Charge transfer with three strictly correlated electrons on 10 sites of a square lattice

A finite lattice model has three electrons, at most one per site. The sites are A (0,0), B (1,0), C (0,1), D (1,1), E (2,1), F (0,2), G (1,2), H (2,2), J (1,3), K (2,3):

  A B
  C D E
  F G H
    J K

The Coulomb pair energy 60/r is rounded to w = 60, 42, 30, 27, 21, 20, 19, 17 at squared distances r² = 1, 2, 4, 5, 8, 9, 10, 13. For 0 ≤ x ≤ 0.7 the mean occupations are ρ = A x, B 0.2, C 0.1, D 0.3, E 0.7 − x, F x, G 0.3, H 0.4, J 0.2, K 0.8 − x. A plan is a mixture of configurations (lists of occupied sites) with these means, and V(x) is the least mean repulsion of any plan.

The pair energies are
   B  C  D  E  F  G  H  J  K
A 60 60 42 27 30 27 21 19 17
B    42 60 42 27 30 27 20 19
C       60 30 60 42 27 27 21
D          60 42 60 42 30 27
E             27 42 60 27 30
F                60 30 42 27
G                   60 60 42
H                      42 60
J                         60

Lower bounds. For a potential u on the sites, let c be the least of repulsion minus summed u over the 120 configurations. Averaging over a plan gives V(x) ≥ c + Σ u_i ρ_i(x), a line of slope u_A + u_F − u_E − u_K. Each u below is optimal at the stated x, and a configuration that attains c is in brackets.
1. At x = 0, u = (0, 17, 7, 42, 57, 9, 40, 70, 21, 36) has c = 108 − 127 = −19 (AEH) and Σuρ = 129.6 − 84x, so V ≥ 110.6 − 84x.
2. At x = 0.7, u = (10, 10, 28, 35, 10, 31, 46, 10, 16, 0) has c = 91 − 61 = 30 (ADJ) and Σuρ = 43.3 + 31x, so V ≥ 73.3 + 31x.
3. Lines 1 and 2 cross at x ≈ 0.32, where u = (0, 5, 7, 35, 23, 10, 35, 31, 10, 13) has c = 86 − 48 = 38 (ADK) and Σuρ = 63.6 − 26x, so V ≥ 101.6 − 26x.
4. Lines 1 and 3 cross at x ≈ 0.16, where u = (0, 13, 7, 43, 36, 10, 40, 48, 10, 25) has c = 74 − 61 = 13 (AEK) and Σuρ = 94.6 − 51x, so V ≥ 107.6 − 51x.
5. Lines 2 and 3 cross at x ≈ 0.50, where u = (0, 3, 11, 33, 15, 10, 33, 23, 10, 5) has c = 91 − 43 = 48 (ADJ) and Σuρ = 47.2 − 10x, so V ≥ 95.2 − 10x.
6. Lines 1 and 4 cross at x ≈ 0.09, where u = (0, 17, 7, 42, 50, 10, 40, 63, 15, 30) has c = 74 − 80 = −6 (AEK) and Σuρ = 115.9 − 70x, so V ≥ 109.9 − 70x.
7. Lines 3 and 4 cross at x = 0.24, where u = (0, 6, 7, 36, 29, 10, 40, 41, 10, 18) has c = 96 − 69 = 27 (AEG) and Σuρ = 77.8 − 37x, so V ≥ 104.8 − 37x.
8. Lines 3 and 5 cross at x = 0.4, where u = (0, 3, 11, 33, 17, 10, 33, 25, 10, 7) has c = 86 − 40 = 46 (ADK) and Σuρ = 51 − 14x, so V ≥ 97 − 14x.
9. Lines 2 and 5 cross at x ≈ 0.53, where u = (2, 5, 20, 35, 10, 25, 48, 18, 18, 0) has c = 91 − 55 = 36 (ADJ) and Σuρ = 45.7 + 17x, so V ≥ 81.7 + 17x.
10. Lines 4 and 6 cross at x ≈ 0.12, where u = (0, 17, 7, 43, 40, 7, 40, 52, 11, 26) has c = 74 − 66 = 8 (AEK) and Σuρ = 100.8 − 59x, so V ≥ 108.8 − 59x.
11. Lines 3 and 7 cross at x ≈ 0.29, where u = (0, 5, 7, 35, 27, 10, 39, 39, 10, 17) has c = 96 − 66 = 30 (AEG) and Σuρ = 74 − 34x, so V ≥ 104 − 34x.
12. Lines 3 and 8 cross at x ≈ 0.38, where u = (0, 3, 7, 33, 21, 10, 33, 29, 10, 11) has c = 86 − 44 = 42 (ADK) and Σuρ = 58.2 − 22x, so V ≥ 100.2 − 22x.
13. Lines 2 and 9 cross at x = 0.6, where u = (7, 10, 25, 35, 10, 28, 46, 13, 16, 0) has c = 91 − 58 = 33 (ADJ) and Σuρ = 44.2 + 25x, so V ≥ 77.2 + 25x.
14. Lines 9 and 13 cross at x ≈ 0.56, where u = (5, 8, 23, 35, 10, 28, 48, 15, 18, 0) has c = 91 − 58 = 33 (ADJ) and Σuρ = 45.4 + 23x, so V ≥ 78.4 + 23x.

Upper bounds. At both ends, and wherever the highest line changes, a plan attains it:
x = 0: 0.3 EGK + 0.2 BEK + 0.2 DHK + 0.1 CEK + 0.1 DHJ + 0.1 EHJ costs 0.3·114 + 0.2·91 + 0.2·129 + 0.1·81 + 0.1·114 + 0.1·129 = 110.6.
Lines 1 and 6, x = 0.7/14 = 0.05: 0.3 EGK + 0.15 BEK + 0.15 DHJ + 0.15 DHK + 0.1 CEK + 0.05 AEK + 0.05 BHJ + 0.05 EFH costs 0.3·114 + 0.15·91 + 0.15·114 + 0.15·129 + 0.1·81 + 0.05·74 + 0.05·89 + 0.05·117 = 106.4.
Lines 6 and 10, x = 1.1/11 = 0.1: 0.3 EGK + 0.2 DHJ + 0.1 AEK + 0.1 BEK + 0.1 BFH + 0.1 CEK + 0.1 DHK costs 0.3·114 + 0.2·114 + 0.1·74 + 0.1·91 + 0.1·84 + 0.1·81 + 0.1·129 = 102.9.
Lines 10 and 4, x = 1.2/8 = 0.15: 0.25 EGK + 0.2 DHJ + 0.15 AEK + 0.15 BFH + 0.1 CEK + 0.05 BGK + 0.05 DEK + 0.05 DHK costs 0.25·114 + 0.2·114 + 0.15·74 + 0.15·84 + 0.1·81 + 0.05·91 + 0.05·117 + 0.05·129 = 99.95.
Lines 4 and 7, x = 2.8/14 = 0.2: 0.2 AEK + 0.2 DHJ + 0.2 EGK + 0.1 BFH + 0.1 BGK + 0.1 CEK + 0.1 DFH costs 0.2·74 + 0.2·114 + 0.2·114 + 0.1·84 + 0.1·91 + 0.1·81 + 0.1·114 = 97.4.
Lines 7 and 11, x = 0.8/3 = 4/15: 0.2 DHJ + 1/6 BGK + 2/15 AEK + 2/15 EFK + 0.1 CEK + 0.1 DFH + 1/15 AEG + 1/15 AGH + 1/30 BFH costs 0.2·114 + (1/6)·91 + (2/15)·74 + (2/15)·84 + 0.1·81 + 0.1·114 + (1/15)·96 + (1/15)·108 + (1/30)·84 = 1424/15.
Lines 11 and 3, x = 2.4/8 = 0.3: 0.2 DHJ + 0.1 AEG + 0.1 AEK + 0.1 AGK + 0.1 BFH + 0.1 BGK + 0.1 CEK + 0.1 DFH + 0.1 EFK costs 0.2·114 + 0.1·96 + 0.1·74 + 0.1·86 + 0.1·84 + 0.1·91 + 0.1·81 + 0.1·114 + 0.1·84 = 93.8.
Lines 3 and 12, x = 1.4/4 = 0.35: 0.2 BFH + 0.2 DHJ + 0.15 AEG + 0.15 AGK + 0.1 CEK + 0.1 DFK + 0.05 AEK + 0.05 EFK costs 0.2·84 + 0.2·114 + 0.15·96 + 0.15·86 + 0.1·81 + 0.1·96 + 0.05·74 + 0.05·84 = 92.5.
Lines 12 and 8, x = 3.2/8 = 0.4: 0.2 BFH + 0.15 AEG + 0.15 AGK + 0.15 DFK + 0.15 DHJ + 0.1 CEK + 0.05 AEJ + 0.05 AFH costs 0.2·84 + 0.15·96 + 0.15·86 + 0.15·96 + 0.15·114 + 0.1·81 + 0.05·73 + 0.05·81 = 91.4.
Lines 8 and 5, x = 1.8/4 = 0.45: 0.2 BFH + 0.15 AEG + 0.15 AGK + 0.15 DFK + 0.1 AFH + 0.1 CEJ + 0.1 DHJ + 0.05 ADK costs 0.2·84 + 0.15·96 + 0.15·86 + 0.15·96 + 0.1·81 + 0.1·84 + 0.1·114 + 0.05·86 = 90.7.
Lines 5 and 9, x = 13.5/27 = 0.5: 0.2 AGK + 0.2 BFH + 0.1 ADJ + 0.1 AEG + 0.1 AFH + 0.1 CEJ + 0.1 DFH + 0.1 DFK costs 0.2·86 + 0.2·84 + 0.1·91 + 0.1·96 + 0.1·81 + 0.1·84 + 0.1·114 + 0.1·96 = 90.2.
Lines 9 and 14, x = 3.3/6 = 0.55: 0.2 AFH + 0.2 BFH + 0.15 ADJ + 0.15 AGK + 0.1 CEG + 0.1 DFK + 0.05 AEG + 0.05 DFJ costs 0.2·81 + 0.2·84 + 0.15·91 + 0.15·86 + 0.1·114 + 0.1·96 + 0.05·96 + 0.05·114 = 91.05.
Lines 14 and 13, x = 1.2/2 = 0.6: 0.3 AFH + 0.2 ADJ + 0.1 AGK + 0.1 BFG + 0.1 BFH + 0.1 CEG + 0.1 DFK costs 0.3·81 + 0.2·91 + 0.1·86 + 0.1·117 + 0.1·84 + 0.1·114 + 0.1·96 = 92.2.
Lines 13 and 2, x = 3.9/6 = 0.65: 0.4 AFH + 0.2 ADJ + 0.15 BFG + 0.1 DFK + 0.05 AGK + 0.05 BCG + 0.05 CEG costs 0.4·81 + 0.2·91 + 0.15·117 + 0.1·96 + 0.05·86 + 0.05·114 + 0.05·114 = 93.45.
x = 0.7: 0.4 AFH + 0.2 ADJ + 0.1 AFG + 0.1 BCG + 0.1 BFG + 0.1 DFK costs 0.4·81 + 0.2·91 + 0.1·117 + 0.1·114 + 0.1·117 + 0.1·96 = 95.
Mixing neighbouring plans attains it in between, so V is exact throughout. Its greatest sag below its end-to-end chord is 10.3, and relative to that the largest gap was 95% with 2 lines, 21% with 3, 15% with 4, 9.0% with 5 to 8, 2.9% with 9 to 12 and 0.73% with 13.

At a kink two potentials are optimal, so their difference stops a combination of counts n from fluctuating:
x | slope | in every optimal plan
0.05 | −84 → −70 | n(F) − 6n(JK) − 7n(EH) = −13, and also n(EHJK) = 2
0.1 | −70 → −59 | n(D) − 3n(F) − 4n(JK) − 10n(E) − 11n(H) = −14, and also n(EH) = 1
0.15 | −59 → −51 | 3n(F) − n(JK) − 4n(BEH) = −5, and also n(ACDFG) = 1
0.2 | −51 → −37 | n(ACFGJ) = 1
4/15 | −37 → −34 | n(ACFJ) − n(EH) = 0
0.3 | −34 → −26 | 2n(H) + n(EGK) = 2
0.35 | −26 → −22 | n(ACFJ) = 1
0.4 | −22 → −14 | n(C) − n(EHK) = −1
0.45 | −14 → −10 | n(EHK) = 1
0.5 | −10 → 17 | 20n(FG) + 14n(C) + 13n(J) + 7n(ABD) = 27, and also n(FGJ) = 1
0.55 | 17 → 23 | n(ABCF) − n(H) = 1
0.6 | 23 → 25 | n(ABC) − n(GHJ) = 0
0.65 | 25 → 31 | n(ACF) − n(H) = 1
For any bias b between −10 and 17, V(x) − bx is least at x = 0.5.